Heat-bath dynamics of binary sequences without 1001

Each site of an infinite chain holds 0 or 1. There may be no string 1001. A configuration's weight has a factor 2 for each 1. At rate 1 each site is redrawn given all the others. Bound the generator's gap Δ in equilibrium.

All bounds are rounded outwards (lower ones down, upper ones up). The percentage width comes from the printed bounds, as does the percentage after “at least”, which is rounded down.

Minus the generator is H = Σhᵢ, with projectors hᵢ = 1 − (conditional average over site i). In each context, with a dot for that site, the odds of 0:1 are
1:2 in 000·000 000·010 000·011 000·100 000·101 000·110 000·111 001·000 001·100 001·101 001·110 001·111 010·000 010·010 010·011 011·000 and 17 more
Elsewhere its value is forced.
The moves connect all fillings of 3 or more sites, so only constants are invariant.

H² is H plus anticommutators, and only nearby ones can be negative. They obey {hᵢ,hⱼ} ≥ −c(hᵢ + hⱼ), with c the largest canonical correlation below 1 between the two sites, given the rest. The leading cases at each distance, one for each nonzero value:
context | joint weights | c²
000··010 | [[1,2], [0,4]] | 4²/(3·4·1·6) = 2/9
001··100 | [[0,1], [1,2]] | 1²/(1·3·1·3) = 1/9
000·0·100 | [[1,2], [0,4]] | 4²/(3·4·1·6) = 2/9
000·00·000 | [[1,2], [2,0]] | 4²/(3·2·3·2) = 4/9
So c ≤ 0.472, 0.472 and 2/3 at distances 1, 2 and 3: H² ≥ (1 − 2Σc)H has coefficient −2.22 and fails.

The transfer matrix on 000, 001, 010, 011, 100, 101, 110, 111 is [[1,2,0,0,0,0,0,0], [0,0,1,2,0,0,0,0], [0,0,0,0,1,2,0,0], [0,0,0,0,0,0,1,2], [1,0,0,0,0,0,0,0], [0,0,1,2,0,0,0,0], [0,0,0,0,1,2,0,0], [0,0,0,0,0,0,1,2]]. From (x + 1)x⁴(x³ − 4x² + 4x − 2) = 0 its top eigenvalue is 2.839, with left vector (1, 0.7044, 1.544, 3.087, 1.839, 3.679, 3.679, 7.357) and right (1, 0.9196, 0.7718, 0.9196, 0.3522, 0.9196, 0.7718, 0.9196). Unrounded, these give P(0000) = 0.0182, P(0001) = 0.0335, P(0010) = 0.00991, P(0011) = 0.0236, P(0100) = 0.00991, P(0101) = 0.0518, P(0110) = 0.0435, P(0111) = 0.104, P(1000) = 0.0335, P(1010) = 0.0518, P(1011) = 0.123, P(1100) = 0.0236, P(1101) = 0.123, P(1110) = 0.104, P(1111) = 0.247, which add up to 1 before rounding.

Upper bounds. A test function Σₓe^(ikx)uₓ gives Δ ≤ f/S, its Dirichlet form over its variance, per site. Below, [w] is 1 where the string w occurs and 0 elsewhere. For u = [00] at k = 0, f sums probability × rate × |change|² over one direction of each move that contributes: 0(1→0)0 0.0617 × 1/3 × 4; 00(1→0)1 0.0236 × 1/3 × 1; 1(1→0)00 0.0236 × 1/3 × 1. S is the Fourier sum of the covariances at all distances, and both come from unrounded values. The best few distinct bounds from each length of string, with k the best multiple of π/2 or π/3 for each u:
u | mean | covariance at distance 0, 1, … | k | S | f | Δ ≤
[0] | 0.294 | 0.208, −0.00112, 0.0270 | π | 0.279 | 0.153 | 0.549
[00] | 0.0853 | 0.0780, 0.0445, 0.0110 | 0 | 0.1882 | 0.09800 | 0.521
[01] | 0.209 | 0.165, −0.0436, 0.00822 | π | 0.2875 | 0.1688 | 0.588
[000] | 0.0518 | 0.0491, 0.0156, 0.00374 | 0 | 0.0859 | 0.0572 | 0.666
[001] | 0.0335 | 0.0324, −0.00112, −0.00112 | 0 | 0.02548 | 0.01502 | 0.590
[0001] | 0.0335 | 0.0324, −0.00112, −0.00112, −0.00112 | 0 | 0.02548 | 0.01502 | 0.590
Optimizing u on 4, 5, 6, 7, 9 sites (7, 13, 24, 45, 157 parameters, 0.2 s) gives Δ ≤ 0.374, 0.370, 0.368, 0.368, 0.368 at k = 0.

Lower bounds. Let εₘ be the least nonzero level of m consecutive terms with the worst fixed boundary. Terms more than 3 apart commute, so their products are ≥ 0, and ‖h‖ ≤ 1. Squaring the block and adding its translates, as Knabe did, then gives Δ ≥ (mεₘ − 3²)/(m − 3), which no length below makes positive. A semidefinite program also finds a γ for which H² − γH splits into positive m-term pieces and positive distant products, so Δ ≥ γ.
m | largest matrix | εₘ ≥ | that boundary | unknowns in the program | γ | seconds
4 | 15 | 0.3091 | 001…010 | 769 | 0.334 | 0.4
5 | 28 | 0.2989 | 010…010 | – | not run | 0.02
6 | 52 | 0.3184 | 010…010 | – | not run | 0.03
7 | 97 | 0.3149 | 010…010 | – | not run | 0.07
8 | 181 | 0.3232 | 001…010 | – | not run | 0.4

So 0.334 ≤ Δ ≤ 0.368, a width of 9.2% of the upper bound. The level ε₈ ≤ 0.3233, with 17, 18, 11, 4, 4, 11, 18, 17% of its energy on successive terms (averaged over its degenerate states), lies at least 3.2% below Δ: the ends put it inside the bulk gap.